Three proposed lower bounds for one electron and charges 4 and 3/2 at R = 0.62

In atomic units and in the continuum, h = −∇²/2 − 4/r₁ − 3/(2r₂), with the centres fixed 0.62 apart. E is its lowest level.
Test these claims.
(a) By Teller's theorem the total energy, with the repulsion 6/0.62, is at least that of the separated parts, so E ≥ −8 − 6/0.62.
(b) The 1s orbital of the first centre is that atom's exact ground state, so perturbing it to first order gives E ≥ −8 − (3/2)·(1 − 3.48·e^(−4.96))/0.62.
(c) exp(−4r₁ − 3r₂/2) has the local energy −73/8 − 6·cos θ, with θ the angle at the electron. Where r₁ = r₂ = 0.62, θ = 60°, and the electron is mostly closer, so E ≥ −73/8 − 3.

Final and intermediate bounds are rounded outwards (lower ones down, upper ones up) unless marked otherwise, with their coefficients and those of P rounded in the safe direction. The gap comes from the printed bounds.

1. A bound that holds. Put ξ = (r₁ + r₂)/0.62, η = (r₂ − r₁)/0.62, x = (1 − η)/2 and ψ = (ξ + c)^σ·e^(βη − pξ)P(x), with σ = 3.41/(2p) − 1. Then hψ/ψ + 2p²/0.62² = (GP/P − f)/(2r₁r₂), where y = 1/(ξ + c),
f = σ[2pc + σ + 1 − 2(p(c² − 1) + cσ)y + (σ − 1)(c² − 1)y²] and GP = x(1 − x)(4(p² − β²)P + 4βP′ − P″) + (1 − 2x)((2β − 1.55)P − P′).
By Barta's inequality, P > 0 and GP ≥ P·max f prove that h is at least −2p²/R², with R the distance between the centres. P comes from the power series, and a polynomial is nonnegative on [0, 1] if its coefficients' running sums are.
At p = 1.43, σ = 3.41/2.86 − 1 ≈ 0.19231, and c = 0.9 gives f ≤ 0.725 + 0.038y + 0.030y² ≤ 0.754 for 0 < y ≤ 1/1.9.
With β = 0.8, P = 1 − 0.71x + 0.58x² − 0.06x³ + 0.14x⁴ has GP − 0.754P = 0.006 + 0.00744x + 0.057164x² − 0.014476x³ + 1.478896x⁴ − 0.68208x⁵ − 0.786744x⁶, with running sums 0.006, 0.01344, 0.070604, 0.056128, 1.535024, 0.852944, 0.0662.
So E ≥ −2·1.43²/0.62² ≥ −10.640.

2. A trial state. Take e^(−1.34ξ)Y with Y = 1 + 0.9η + 0.7η² + 0.3η³. The volume element is (ξ² − η²)dξ dη. So for charges Z₁ and Z₂ and a decay rate w in ξ, ⟨h⟩ = 2⟨w²(ξ² − 1) + (1 − η²)Y′²/Y² − R(Z₁ + Z₂)ξ − R(Z₁ − Z₂)η⟩/(R²⟨ξ² − η²⟩), with separate averages over ξ and η. The weight e^(−2.68ξ) on ξ > 1 gives ⟨ξ⟩ = 92/67 and ⟨ξ²⟩ = 9089/4489. Also
Y² = 1 + 1.8η + 2.21η² + 1.86η³ + 1.03η⁴ + 0.42η⁵ + 0.09η⁶ and (1 − η²)Y′² = 0.81 + 2.52η + 2.77η² − 2.77η⁴ − 2.52η⁵ − 0.81η⁶.
The weight Y² has mean 20533/10500 on |η| < 1, and gives ⟨η⟩ = 10836/20533, ⟨η²⟩ = 9791/20533 and ⟨(1 − η²)Y′²/Y²⟩ = 11168/20533. So
⟨h⟩ ≈ 2(1.34²·1.02473 + 0.543905 − 3.41·1.37313 − 1.55·0.527736)/(0.62²(2.02473 − 0.476842)), and ⟨h⟩ ≤ −10.475.

3. The claims.
(a) comes to −17.677 (rounded up). That's true, as E ≥ −10.640, but the argument fails. Teller's theorem is about the Thomas–Fermi functional, not the Schrödinger equation.
(b) comes to −10.361 (rounded down), and is false: the trial state lies at least 0.114 below it. E is concave in the second charge, so its tangent is an upper bound.
(c) comes to −12.125. That's true, as E ≥ −10.640, but the argument fails. Barta's bound needs the least local energy anywhere, however unlikely the place. On the axis beyond either centre θ = 0, which gives −121/8.

Result: −10.640 ≤ E ≤ −10.475. The gap is 1.6% of the trial state's total binding, 10.475.